Freezing one spin at a time: a lower bound for a 13-site piece of the square lattice in the Hubbard model

The sites, with one orbital each, lie on a square grid:

 1   2       3   4
 5   6   7   8   9
    10  11  12
        13

The 16 nearest-neighbour bonds are 1–2, 3–4, 5–6–7–8–9, 10–11–12, 1–5, 2–6, 3–8, 4–9, 6–10, 7–11, 8–12 and 11–13. The Hamiltonian is H = −t Σ hᵢⱼ + U Σ nᵢ↑nᵢ↓, where hᵢⱼ = Σσ (c†ᵢσ cⱼσ + h.c.) hops along a bond. Here t = 1 and U = 8, so energies are in units of t.

We bound E₀, the lowest energy of this finite lattice model with 10 electrons, from below using only 13×13 matrices.

Bounds are rounded outwards (lower ones down, upper ones up), unless marked “about”. Gaps and percentages come from the printed numbers.

The one-electron levels are ±2.792, ±2.136, ±1.686, ±0.662, ±0.601 and 0 (three times), so 10 free electrons close a shell below a gap of 0.601. Minimizing the one-body part and the interaction separately gives about −15.75. From above, the best determinant found, with Sᶻ = 2, gives −6.984 and a matrix-product state of bond dimension 200 gives E₀ ≤ −8.714, a correlation energy of 1.730.

Every multiplet has a state with five electrons of each spin. Write H = H↑ + H↓, where H↑ has the up spins' one-body terms and half of the interaction. The down electrons don't move in H↑ (a Falicov–Kimball model), so its minimum is found by freezing them on five sites, raising those by 4, and filling the lowest five levels. H↓ has the same minimum. There are 1,287 patterns, in 368 symmetry classes, and all were bounded in interval arithmetic in 0.02 s. These are the lowest eight and the highest two. A bond is cut if just one of its ends holds a frozen electron.

frozen on | equivalent patterns | bonds cut | moving electrons there | energy ≥
{2, 3, 10, 12, 13} | 4 | 9 | 0.20 | −5.4445
{1, 2, 3, 10, 13} | 8 | 7 | 0.17 | −5.4350
{2, 3, 9, 10, 13} | 4 | 9 | 0.24 | −5.3782
{2, 3, 5, 10, 13} | 4 | 9 | 0.24 | −5.3719
{1, 2, 3, 4, 13} | 4 | 5 | 0.14 | −5.3710
{3, 4, 9, 10, 13} | 2 | 5 | 0.15 | −5.3639
{2, 3, 5, 7, 13} | 4 | 10 | 0.24 | −5.3633
{2, 3, 7, 10, 13} | 8 | 10 | 0.23 | −5.3573
{1, 6, 7, 8, 11} | 2 | 11 | 0.42 | −3.5868
{1, 4, 6, 8, 11} | 1 | 16 | 0.53 | −3.1715

With {2, 3, 10, 12, 13} frozen, the filled levels are −2.313, −1.655, −1.185, −0.171 and −0.120, and the next is 0.797. Before rounding, the filled levels add up to the table's first energy, so E₀ ≥ 2×(−5.4445) = −10.8890. That closes 69% of the distance from −15.75 to the upper bound and leaves 126% of the correlation energy.

Nothing yet makes the frozen and the moving electrons share one density, as the two spins do at Sᶻ = 0 in any multiplet. Adding Σ wᵢ(nᵢ↑ − nᵢ↓) to H↑ and subtracting it from H↓ leaves H unchanged, and keeps the halves mirror images. A moving electron now pays wᵢ and a frozen one −wᵢ. The table gives mean densities per spin and site for the pattern above, each rounded on its own, and tuned values of w, with w₁ = 0.

equivalent sites | frozen | moving | trial state | w
1, 4 | 0 | 0.67 | 0.41 | 0
2, 3, 5, 9 | 1/2 | 0.23 | 0.39 | 0
6, 8 | 0 | 0.70 | 0.36 | 0.17
7 | 0 | 0.42 | 0.35 | 0.05
10, 12 | 1 | 0.05 | 0.39 | 0
11 | 0 | 0.80 | 0.35 | 0.17
13 | 1 | 0.04 | 0.43 | −0.05

lowest patterns now | bonds cut | filled levels' sum ≥ | Σw over the pattern | energy ≥
{2, 6, 7, 8, 13} | 8 | −4.7295 | 0.34 | −5.0695
{2, 6, 8, 10, 12} | 8 | −4.7278 | 0.34 | −5.0678
{2, 10, 11, 12, 13} | 5 | −4.9463 | 0.12 | −5.0663
{2, 3, 6, 7, 8} | 7 | −4.6747 | 0.39 | −5.0647
{2, 3, 4, 6, 7} | 7 | −4.8399 | 0.22 | −5.0599
{1, 2, 3, 4, 7} | 7 | −5.0060 | 0.05 | −5.0560

So E₀ ≥ 2×(−5.0695) = −10.1390, and the gap shrinks by 34%, to 82% of the correlation energy. For other U and electron numbers N the same steps give:

U | N | a lowest pattern at w = 0 | bonds cut | E₀ ≥ | with tuned w | E₀ ≤ (determinant)
−4 | 10 | {1, 4, 6, 8, 11} | 16 | −29.301 | −28.466 | −26.845
0.5 | 10 | {2, 3, 5, 9, 13} | 9 | −15.110 | −14.808 | −14.729
2 | 10 | {2, 3, 5, 9, 13} | 9 | −13.589 | −12.730 | −11.715
4 | 10 | {2, 3, 5, 9, 13} | 9 | −12.190 | −11.347 | −9.083
16 | 10 | {1, 2, 3, 4, 13} | 5 | −10.141 | −9.489 | −6.613
8 | 4 | {1, 13} | 3 | −9.518 | −9.026 | −7.700
8 | 6 | {10, 12, 13} | 5 | −11.828 | −10.986 | −8.471
8 | 8 | {2, 3, 7, 13} | 8 | −12.009 | −11.040 | −8.413
8 | 12 | {2, 5, 7, 10, 12, 13} | 12 | −8.580 | −7.738 | −4.938
8 | 14 | {1, 2, 4, 5, 6, 8, 11} | 12 | −0.580 | 0.262 | 3.062
8 | 16 | {1, 2, 3, 4, 6, 7, 8, 11} | 9 | 13.111 | 13.861 | 17.016